Consistent marginals for the spin-(½, 1) XXZ bond-alternating chain with a field along z

Each cell n ∈ ℤ has spins aₙ and bₙ of lengths ½ and 1 (ħ = 1), and

H = Σₙ [aˣₙbˣₙ + aʸₙbʸₙ + 2 (aᶻₙbᶻₙ + bˣₙaˣₙ₊₁ + bʸₙaʸₙ₊₁) + 4 bᶻₙaᶻₙ₊₁ − aᶻₙ − bᶻₙ].

Bound the ground-state energy per cell, e, by requiring a cluster's density matrix to look translation invariant.

Gaps and percentages come from the printed, rounded numbers, unless stated otherwise.

On the consecutive sites b₁, a₂, b₂, sharing each term equally among its copies gives

K = aˣ₂bˣ₂ + aʸ₂bʸ₂ + 2 (aᶻ₂bᶻ₂ + bˣ₁aˣ₂ + bʸ₁aʸ₂) + 4 bᶻ₁aᶻ₂ − aᶻ₂ − (1/2) (bᶻ₁ + bᶻ₂),

whose translates add up to H. The lowest sectors of K begin at −2.985 for total Sᶻ = −3/2 (3 states), −2.827 for −½ (5), −3.116 for ½ (5) and −4.0876 for 3/2 (3). The lowest is a root of 2λ³ + 5λ² − 12λ + 4. So e ≥ −4.0876 (bounds are verified and rounded outwards). Averaged over translations, the true state has the same reduced density matrix (marginal) on b₁ and b₂, and minimizing ⟨K⟩ under that condition raises the bound to −4.0110. To see what matters, each row below requires one more operator to have the same mean on all its copies in the cluster. Each was picked for its gain and simplicity, from up to 13 tried at that step.

operator | copies' means in the previous optimal density matrix | e ≥ | part of the full gain so far
bᶻₙ | 0.89, 0.98 | −4.0156 | 94%
(bᶻₙ)² | 0.925, 0.970 | −4.0110 | 100%

The multipliers of these conditions add terms that cancel between translates. Rounded, they give the certificate

K′ = aˣ₂bˣ₂ + aʸ₂bʸ₂ + 2 aᶻ₂bᶻ₂ + 2 (bˣ₁aˣ₂ + bʸ₁aʸ₂) + 4 bᶻ₁aᶻ₂ − aᶻ₂ − 0.42 bᶻ₁ − 0.58 bᶻ₂ − 1.38 (bᶻ₁)² + 1.38 (bᶻ₂)².

On |1, ½, 0⟩, |1, −½, 1⟩, |0, ½, 1⟩ the matrix is [[−0.3, 0.5√2, 0], [0.5√2, −3.5, √2], [0, √2, 1.3]]. The lowest sectors of K′ begin at −4.010 for total Sᶻ = −½, −4.003 for ½ and −4.0113 for 3/2. The lowest is a root of 200λ³ + 500λ² − 1278λ − 263. So e ≥ −4.0113. The last row's −4.0110 uses the multipliers before rounding, in a separate certificate.

On a₁…b₂, equal shares give −4.135, and equal marginals on a₁b₁ and a₂b₂ give −3.969.

operator | copies' means in the previous optimal density matrix | e ≥ | part of the full gain so far | lost if only this row is dropped (from unrounded values)
bᶻₙ | 0.71, 0.99 | −3.998 | 83% | 47%
aᶻₙbᶻₙ | −0.447, −0.372 | −3.973 | 98% | 13%
aˣₙbˣₙ + aʸₙbʸₙ | −0.197, −0.144 | −3.970 | 99% | 2%

Rounded, the multipliers of these conditions give

K″ = 0.4 (aˣ₁bˣ₁ + aʸ₁bʸ₁) + 0.6 (aˣ₂bˣ₂ + aʸ₂bʸ₂) + 0.5 aᶻ₁bᶻ₁ + 1.5 aᶻ₂bᶻ₂ + 2 (bˣ₁aˣ₂ + bʸ₁aʸ₂) + 4 bᶻ₁aᶻ₂ − 0.5 aᶻ₁ − 0.5 aᶻ₂ − 1.5 bᶻ₁ + 0.5 bᶻ₂.

On |½, 1, ½, −1⟩, |½, 1, −½, 0⟩, |½, 0, ½, 0⟩, |½, 0, −½, 1⟩, |½, −1, ½, 1⟩, |−½, 1, ½, 0⟩, |−½, 1, −½, 1⟩, |−½, 0, ½, 1⟩ the matrix is [[−1, 0.3√2, 0, 0, 0, 0, 0, 0], [0.3√2, −3.25, √2, 0, 0, 0, 0, 0], [0, √2, −0.5, 0.3√2, 0, 0.2√2, 0, 0], [0, 0, 0.3√2, −0.25, √2, 0, 0.2√2, 0], [0, 0, 0, √2, 0, 0, 0, 0.2√2], [0, 0, 0.2√2, 0, 0, 0.25, 0.3√2, 0], [0, 0, 0, 0.2√2, 0, 0.3√2, −3.5, √2], [0, 0, 0, 0, 0.2√2, 0, √2, 1.25]]. The lowest sectors of K″ begin at −3.967 for total Sᶻ = 0, −3.9704 for 1 and −3.968 for 2. So e ≥ −3.971. The last row's −3.970 uses the multipliers before rounding, and the full −3.969 uses all the conditions, in separate certificates.

Matrix-product states of bond dimension χ give e ≤ −3.9507 (χ = 2), −3.952993 (χ = 4) and −3.953009 (χ = 8 to 32). The best product state found has −3.500000, so the correlation energy is about 0.453009. The table's three lower bounds impose no condition, equal means for the terms of H, and equal marginals. The gap from the third to −3.953009 is given relative to the correlation energy.

best cluster tried of each length | states | no condition | terms of H | marginals | gap | time
b₁a₂b₂ | 18 | −4.0876 | −4.0156 | −4.0110 | 13% | 0.05 s
a₁…b₂ | 36 | −4.135 | −3.969 | −3.969 | 3.5% | 0.04 s
b₁…b₃ | 108 | −4.029 | −3.9546 | −3.95384 | 0.18% | 0.1 s
a₁…b₃ | 216 | −4.072 | −3.9542 | −3.95384 | 0.18% | 0.2 s
b₁…b₄ | 648 | −4.005 | −3.95344 | −3.953066 | 0.013% | 1 s

Hence −3.953066 ≤ e ≤ −3.953009. The lower bound comes from the marginals on b₁…b₄, by a separate certificate that is not printed. On b₁…b₄, operators outside H close 87% of the gap left at −3.95344.

uncertified mean | optimum on 3 spins | on 7 | trial state
aˣₙbˣₙ + aʸₙbʸₙ | −0.243 | −0.139 | −0.139
aᶻₙbᶻₙ | −0.405 | −0.394 | −0.394
bˣₙaˣₙ₊₁ + bʸₙaʸₙ₊₁ | −0.345 | −0.364 | −0.364
bᶻₙaᶻₙ₊₁ | −0.434 | −0.449 | −0.450
aᶻₙ | −0.400 | −0.416 | −0.416
bᶻₙ | 0.932 | 0.916 | 0.916
(bᶻₙ)² | 0.933 | 0.920 | 0.920

The optimum has entropy 0.23 bits on b₁a₂b₂ but 0.36 on b₁, a drop that no translation-invariant state can have. On b₁…b₄ the drop is 0.052 bits.

With coefficient g on O = aᶻₙ + bᶻₙ, equal marginals within a₁…b₃ and freshly optimized trial states with χ ≤ 16 give:

g | e ≥ | e ≤ | product state | gap | ⟨O⟩ at the optimum | in the trial state
−0.25 | −3.57884 | −3.57800 | −3.12500 | 0.19% | 0.500 | 0.500
−0.5 | −3.70384 | −3.70300 | −3.25000 | 0.19% | 0.500 | 0.500
−1 | −3.95384 | −3.953009 | −3.500000 | 0.18% | 0.500 | 0.500
−1.5 | −4.20384 | −4.20300 | −3.75000 | 0.19% | 0.500 | 0.500
−2 | −4.45384 | −4.45300 | −4.00000 | 0.19% | 0.500 | 0.500